Low levels of the Cornell potential for charmonium, bounded by tangent power laws

In the continuum in three dimensions, H = −0.625∇² + V(r), in GeV and GeV⁻¹, for two quarks of mass 1.6, with V(r) = −0.6/r + 0.15r. A level (n,ℓ) has n radial nodes and angular momentum ℓ. Bound (0,0), (0,1), (1,0), (0,2), (1,1), (0,3), (2,0), (0,4) and (1,3), with errors relative to each level's kinetic energy.

Bounds are rounded outwards (lower ones down, upper ones up). Errors and gaps come from the printed numbers.

Here V′ = 0.6/r² + 0.15 is positive, and V″ = −1.2/r³. If V is a convex function of h(r), each tangent c + a h lies below V and bounds every level from below, by min–max. Concavity gives upper bounds. Any contact radius t is valid. The tables round the best t, and give the tangent's a and c, the level in the potential a h, and the bound that results. Errors are measured from the middle of the node count's intervals, in the last table.

For h = −1/r, rV″ + 2V′ = 0.3 is positive, so V is convex in h. Then a = 0.6 + 0.15t² and c = 0.3t. The Coulomb levels give E ≥ c − 0.4a²/N², with N = n + ℓ + 1. This is best where t³V′ = 0.6t + 0.15t³ equals 1.25N².
level | N | t | a | c | level of a h | lower | error
(0,0) | 1 | 1.4 | 0.8940 | 0.4200 | −0.3197 | 0.100 | 24%
(0,1) | 2 | 2.8 | 1.776 | 0.8400 | −0.3154 | 0.524 | 24%
(1,0) | 2 | 2.8 | 1.776 | 0.8400 | −0.3154 | 0.524 | 54%
(0,2) | 3 | 3.9 | 2.8815 | 1.17000 | −0.36902 | 0.800 | 19%
(1,1) | 3 | 3.9 | 2.8815 | 1.17000 | −0.36902 | 0.800 | 49%
(0,3) | 4 | 4.8 | 4.056 | 1.4400 | −0.4113 | 1.028 | 15%
(2,0) | 3 | 3.9 | 2.8815 | 1.17000 | −0.36902 | 0.800 | 68%
(0,4) | 5 | 5.7 | 5.4735 | 1.7100 | −0.4793 | 1.230 | 13%
(1,3) | 5 | 5.7 | 5.4735 | 1.7100 | −0.4793 | 1.230 | 35%

For h = r², rV″ − V′ = −1.8/r² − 0.15 is negative, so V is concave in h. Then a = 0.3/t³ + 0.075/t and c = 0.075t − 0.9/t. The oscillator gives E ≤ c + M√(0.625a), with M = 4n + 2ℓ + 3. This is best where t³V′ = 0.6t + 0.15t³ equals 0.3125M².
level | M | t | a | c | level of a h | upper | error
(0,0) | 3 | 2.2 | 0.06227 | −0.2441 | 0.5918 | 0.348 | 44%
(0,1) | 5 | 3.4 | 0.02969 | −0.0097 | 0.6811 | 0.672 | 19%
(1,0) | 7 | 4.4 | 0.020567 | 0.1255 | 0.7936 | 0.920 | 40%
(0,2) | 7 | 4.4 | 0.020567 | 0.1255 | 0.7936 | 0.920 | 11%
(1,1) | 9 | 5.3 | 0.016166 | 0.2277 | 0.9047 | 1.133 | 25%
(0,3) | 9 | 5.3 | 0.016166 | 0.2277 | 0.9047 | 1.133 | 8.0%
(2,0) | 11 | 6.1 | 0.013617 | 0.3100 | 1.0148 | 1.325 | 35%
(0,4) | 11 | 6.1 | 0.013617 | 0.3100 | 1.0148 | 1.325 | 6.1%
(1,3) | 13 | 6.9 | 0.011783 | 0.3871 | 1.1156 | 1.503 | 15%

For h = r, V″ = −1.2/r³ is negative, so V is concave in h. Then a = 0.6/t² + 0.15 and c = −1.2/t. By scaling, E ≤ c + 0.625ε(1.6a)^(2/3), where ε is a node-count bound for −∇² + r.
level | ε | t | a | c | level of a h | upper | error
(0,0) | 2.3382 | 1.99 | 0.3015 | −0.6030 | 0.8989 | 0.296 | 30%
(0,1) | 3.3613 | 3.2 | 0.20859 | −0.3750 | 1.0108 | 0.636 | 8.5%
(1,0) | 4.088 | 4.1 | 0.18569 | −0.2927 | 1.1376 | 0.845 | 22%
(0,2) | 4.2482 | 4.3 | 0.18245 | −0.2791 | 1.1684 | 0.890 | 3.8%
(1,1) | 4.8845 | 5 | 0.17400 | −0.2400 | 1.3016 | 1.062 | 9.5%
(0,3) | 5.051 | 5.2 | 0.172189 | −0.23077 | 1.33662 | 1.1059 | 2.0%
(2,0) | 5.5206 | 5.7 | 0.16847 | −0.2105 | 1.4398 | 1.230 | 16%
(0,4) | 5.7945 | 6 | 0.1666667 | −0.200000 | 1.500405 | 1.3005 | 1.2%
(1,3) | 6.3322 | 6.6 | 0.16377 | −0.1818 | 1.6206 | 1.439 | 3.2%

A validated node count gives the true levels. They are shown with the gap between the best bounds above, the uncertified kinetic energy and mean radius, and the local power 1 + rV″/V′ there:
level | E between | envelope gap | ⟨T⟩ | ⟨r⟩ | power
(0,0) | 0.1883 and 0.1884 | 54% | 0.364 | 1.84 | −0.08
(0,1) | 0.6064 and 0.6065 | 32% | 0.349 | 3.18 | 0.43
(1,0) | 0.7520 and 0.7521 | 77% | 0.419 | 3.90 | 0.58
(0,2) | 0.8750 and 0.8751 | 23% | 0.396 | 4.24 | 0.64
(1,1) | 1.0189 and 1.0190 | 58% | 0.451 | 4.90 | 0.71
(0,3) | 1.09712 and 1.09713 | 17% | 0.449 | 5.15 | 0.74
(2,0) | 1.1478 and 1.1479 | 84% | 0.511 | 5.53 | 0.77
(0,4) | 1.29443 and 1.29444 | 14% | 0.502 | 5.99 | 0.80
(1,3) | 1.4213 and 1.4214 | 38% | 0.547 | 6.56 | 0.83

Of the eight steps between these levels in order of energy, the envelopes prove (0,0) < (0,1). Convexity in −1/r itself (Baumgartner–Grosse–Martin) puts (1,0) above (0,1), (1,1) above (0,2), (2,0) above (1,1) and (1,3) above (0,4), in fact by 0.15, 0.14, 0.13 and 0.13. Concavity in r² puts (1,0) below (0,2) and (1,1) below (0,3), in fact by 0.12 and 0.078.